Weighted clusters for the spin-1/2 ring-exchange model on the line graph of the PtS net, J = (1, 1, 1, 1, 1), K = 0.05

Spins 1/2 sit on the infinite line graph of the PtS net (a site on each of its bonds, with two sites joined if those bonds meet). Its 3D cell has eight sites (A1 to A8), and A4(0,1,0) is A4 shifted by (0,1,0) cells. Each cell's 24 bonds form five symmetry classes:
class 1, J₁ = 1: A1–A2, A3–A4, A5–A8, A6–A7 (making dimers)
class 2, J₂ = 1: A1–A4(0,1,0), A2–A3(0,1,0), A5–A6, A7–A8 (making dimers)
class 3, J₃ = 1: A1–A3(0,1,0), A2–A4(0,1,0), A5–A7, A6–A8 (making dimers)
class 4, J₄ = 1: A1–A6(1,0,1), A1–A8(0,0,1), A2–A5, A2–A7(1,0,0), A3–A6(1,0,1), A3–A8(0,0,1), A4–A5, A4–A7(1,0,0) (making squares)
class 5, J₅ = 1: A1–A3, A2–A4, A5–A7(1,0,0), A6–A8(−1,0,0) (making dimers)
H = Σ J Sᵢ·Sⱼ + K Σ R counts each bond once, with K = 0.05 and ħ = 1. Each cell has a term R on the rings A1–A2–A4–A3 and A5–A7(1,0,0)–A6(1,0,0)–A8. It is the cyclic permutation of the four spins plus its inverse. Bound the ground-state energy per site, e.

Bounds are rounded outwards (lower ones down, upper ones up), and a tiny safety margin can shift even round values. Gaps and percentages come from the printed numbers.

Let c₁, c₂, c₃, c₄, c₅ be the means of ⟨S·S⟩ over each class and r that of ⟨R⟩ over the rings. Then e = 0.5 c₁ + 0.5 c₂ + 0.5 c₃ + c₄ + 0.5 c₅ + 0.0125 r. One bond has S·S = −3/4, 1/4 at total spin 0, 1, with levels −0.75, 0.25. R lies between −2 and 2. Term by term, e ≥ −3 × 0.75 − (1/4) × 0.1 = −2.2750.

Any state bounds e from above. These repeat a unit along the given cell vectors, perhaps with commuting or disjoint gates on top, so that interval arithmetic can evaluate them on the infinite lattice.
optimized unit | repeated by | e ≤
eight unentangled spins | (1,0,0) (0,1,0) (0,0,1) | −0.2562
one 16-site cluster | (1,1,0) (1,0,−1) (1,−1,0) | −0.4271
one 16-site cluster joined by three 4-site gates | (1,0,0) (0,1,1) (0,1,−1) | −0.4680

For Anderson's cluster bound, spread one cell's total couplings, 4 for c₁, 4 for c₂, 4 for c₃, 8 for c₄, 4 for c₅ and 0.1 for r, over the matching terms in a cluster, to make an operator W. Averaged over its symmetry copies, ⟨W⟩ = 8e in the ground state, so e ≥ λ/8 for its lowest eigenvalue λ. The weights can be tuned, and other terms added with weights that cancel over equivalent places, since neither changes that average. These are five of 38 clusters tried with tuned weights, each the best trade-off of bound and simplicity in its size range, except IV, picked as a weaker contrast:
I, A1 with its six neighbours and two further sites: A1, A2, A3(0,1,0), A4(0,1,0), A3, A4, A8(0,0,1), A6(1,0,1), A1(0,−1,0)
II, a triangle with seven of its ten neighbours and one further site: A1, A3, A8(0,0,1), A6(1,0,1), A2, A4, A1(0,−1,0), A3(0,1,0), A2(0,−1,0), A4(0,1,0), A5
III, a square with its eight neighbours: A1, A2, A4, A3, A5, A7(1,0,0), A8(0,0,1), A6(1,0,1), A1(0,−1,0), A2(0,−1,0), A3(0,1,0), A4(0,1,0)
IV, a tetrahedron with nine of its twelve neighbours: A1, A2, A3(0,1,0), A4(0,1,0), A1(0,1,0), A2(0,1,0), A5(0,1,0), A7(1,1,0), A3, A8(0,0,1), A6(1,0,1), A5, A7(1,0,0)
V, a square with its eight neighbours and four further sites: A1, A2, A4, A3, A5, A7(1,0,0), A8(0,0,1), A6(1,0,1), A1(0,−1,0), A2(0,−1,0), A3(0,1,0), A4(0,1,0), A8, A5(0,0,1), A6(1,0,0), A7(1,0,1)

The table has certified lower bounds on e, with the number of free weights in brackets. The gap is from a row's best bound to the best trial state's energy, relative to 0.4711, that state's depth below the infinite-temperature energy 0.003125.
cluster | sites | bonds by class | equal weights | tuned weights | added pair terms | added four-site terms | gap | seconds
I | 9 | 3+3+3+4+3 | −0.7474 | −0.5803 (9) | −0.5793 (16) | −0.5700 (100) | 22% | 2
II | 11 | 4+4+4+6+3 | −0.6215 | −0.5677 (7) | −0.5667 (16) | not run | 21% | 0.4
III | 12 | 4+4+4+8+4 | −0.6001 | −0.5521 (2) | none free | none free | 18% | 0.7
IV | 13 | 3+2+2+10+6 | −0.7737 | −0.5765 (13) | −0.5736 (30) | not run | 22% | 7
V | 16 | 8+4+4+8+6 | −0.7492 | −0.5521 (5) | −0.5514 (7) | not run | 18% | 20
On V, tuned weights close 70% of the gap from −0.7492 and added pair terms 0.25%. The 12 sites of III beat the 13 of IV by 0.0215.

Number the sites of III from 1 to 12. Each row's terms share its weight evenly.
for | terms | equal weight | mean in a ground state of that W | tuned weight
c₁ | 1–2, 3–4 | 2 | −0.500 | 2.98
c₁ | 9–10, 11–12 | 2 | −0.750 | 1.02
c₂ | 1–12, 2–11, 3–9, 4–10 | 4 | 0.000 | 4
c₃ | 1–11, 2–12, 3–10, 4–9 | 4 | 0.000 | 4
c₄ | 1–7, 1–8, 2–5, 2–6, 3–5, 3–6, 4–7, 4–8 | 8 | 0.000 | 8
c₅ | 1–4, 2–3 | 2 | −0.500 | 2.98
c₅ | 5–6, 7–8 | 2 | −0.750 | 1.02
r | 1–2–3–4 | 0.1 | 2.000 | 0.1
Equal weights let c₅ be −0.750 on 5–6 but −0.500 on the equivalent 1–4. Tuning gives these two terms the weights 0.51 and 1.5, and both means become −0.128 in a mixture of the tuned W's lowest states. For total Sᶻ = 0, 1, 2, 3, 4, W's lowest levels are −4.4166, −4.4166, −4.4011, −3.9486, −2.4358, and no other sector goes below the least of them. With these rounded weights, interval Cholesky factorization proves W ≥ −4.4167, so e ≥ −0.5521.

The best lower bound is the table's entry for V with added pair terms, whose certificate isn't printed. So −0.5514 ≤ e ≤ −0.4680, which is 0.2118 to 0.2952 below the unentangled state's −0.2562. Diagonalizing 16 sites with periods (1,1,0) (1,−1,0) (0,0,1) gives an uncertified −0.5485.
uncertified mean | optimum of cluster V | best trial state | difference × coefficient in e
c₁ | −0.1239 | −0.1707 | −0.0234
c₂ | −0.2092 | −0.1659 | 0.0217
c₃ | −0.2092 | −0.1659 | 0.0217
c₄ | −0.2113 | −0.0451 | 0.1662
c₅ | −0.1217 | −0.3708 | −0.1246
r | −0.6416 | 1.0965 | 0.0217
The last column adds up to 0.0833, which differs from cluster V's gap of 0.0834 owing to rounding.

Retuning cluster III, without added terms, at other values of K gives these bounds, beside some of its uncertified means:
K | e ≥ | r
−0.55 | −0.7952 | 1.91
−0.35 | −0.7010 | 1.85
−0.15 | −0.6154 | 1.55
0.25 | −0.6243 | −1.69
0.45 | −0.7116 | −1.79
0.85 | −0.8968 | −1.89